Valence bonds for a Heisenberg magnet on a graph of six sites and nine bonds

Site i has spin sᵢ and spin vector Sᵢ (ħ = 1). Enclose the lowest level E₀ of total spin 0, for
  (a) H = −S₁·S₂ − S₁·S₃ + 3S₂·S₃ − S₂·S₄ − S₂·S₅ − S₂·S₆ − S₃·S₄ − S₃·S₅ − S₃·S₆, with all spins 1/2
  (b) H = 3S₁·S₂ + 3S₁·S₃ + 5S₂·S₃ + 3S₂·S₄ + S₂·S₅ + 3S₂·S₆ + S₃·S₄ + 3S₃·S₅ + 3S₃·S₆, with all spins 1/2
  (c) H = S₁·S₂ + S₁·S₃ + 3S₂·S₃ + S₂·S₄ + S₂·S₅ + S₂·S₆ + S₃·S₄ + S₃·S₅ + S₃·S₆, with all spins 1/2

(a) Let (i j) be the singlet ↑ᵢ↓ⱼ − ↓ᵢ↑ⱼ. A basis is a = (1 2)(3 4)(5 6), b = (1 6)(2 3)(4 5), c = (1 2)(3 6)(4 5), d = (1 4)(2 3)(5 6), e = (1 6)(2 5)(3 4). The operator Tᵢⱼ = ½ − 2Sᵢ·Sⱼ is 1 minus the swap, and crossed bonds reduce by (1 3)(2 4) = (1 2)(3 4) + (1 4)(2 3). It turns a, b, c, d, e into
  T₁₂: 2a, −c, 2c, −a, −a
  T₁₃: a + d, b + c, b + c, a + d, −a − b − c − d
  T₂₃: −d, 2b, −b, 2d, −b
  T₂₄: a + d, b + e, −a − b − d − e, a + d, b + e
  T₂₅: −e, −e, a + b + c + d + e, a + b + c + d + e, 2e
  T₂₆: a + e, b + c, b + c, −a − b − c − e, a + e
  T₃₄: 2a, −e, −a, −a, 2e
  T₃₅: a + c, b + e, a + c, −a − b − c − e, b + e
  T₃₆: −c, −c, 2c, a + b + c + d + e, a + b + c + d + e
Here H = −5/4 + K/2 with K = T₁₂ + T₁₃ − 3T₂₃ + T₂₄ + T₂₅ + T₂₆ + T₃₄ + T₃₅ + T₃₆, and
  Ka = 8a + 5d
  Kb = −2b
  Kc = 5b + 8c
  Kd = −2d
  Ke = 5b + 8e

The characteristic polynomial is x⁵ − 20x⁴ + 100x³ + 160x² − 1280x − 2048 = (x − 8)³(x + 2)². The lowest root is −2. Hence E₀ = −9/4 = −2.25. The best single pairing, (1 4)(2 3)(5 6), has −9/4, and is exact.

(b) Here H = 25/4 + K/2 with K = −3T₁₂ − 3T₁₃ − 5T₂₃ − 3T₂₄ − T₂₅ − 3T₂₆ − T₃₄ − 3T₃₅ − 3T₃₆, and
  Ka = −20a − d − 2e
  Kb = −22b − 4e
  Kc = b − 22c + 2d + 2e
  Kd = 2b + 2c − 20d + 2e
  Ke = −b − 16e

The characteristic polynomial is x⁵ + 100x⁴ + 3980x³ + 78784x² + 775408x + 3034560 = (x + 20)(x² + 38x + 348)(x² + 42x + 436). The factor x² + 42x + 436 first vanishes at −21 − √5 ≈ −23.24 and x² + 38x + 348 first vanishes at −19 − √13 ≈ −22.61. The lowest root is −21 − √5 ≈ −23.2361. Hence E₀ = −17/4 − √5/2 ≈ −5.3680. The best single pairing, (1 4)(2 6)(3 5), has −9/2, so resonance supplies about 16% of E₀.

(c) Here H = 11/4 + K/2 with K = −T₁₂ − T₁₃ − 3T₂₃ − T₂₄ − T₂₅ − T₂₆ − T₃₄ − T₃₅ − T₃₆, and
  Ka = −8a + d
  Kb = −10b
  Kc = b − 8c
  Kd = −10d
  Ke = b − 8e

The characteristic polynomial is x⁵ + 44x⁴ + 772x³ + 6752x² + 29440x + 51200 = (x + 8)³(x + 10)². The lowest root is −10. Hence E₀ = −9/4 = −2.25. The best single pairing, (1 4)(2 3)(5 6), has −9/4, and is exact.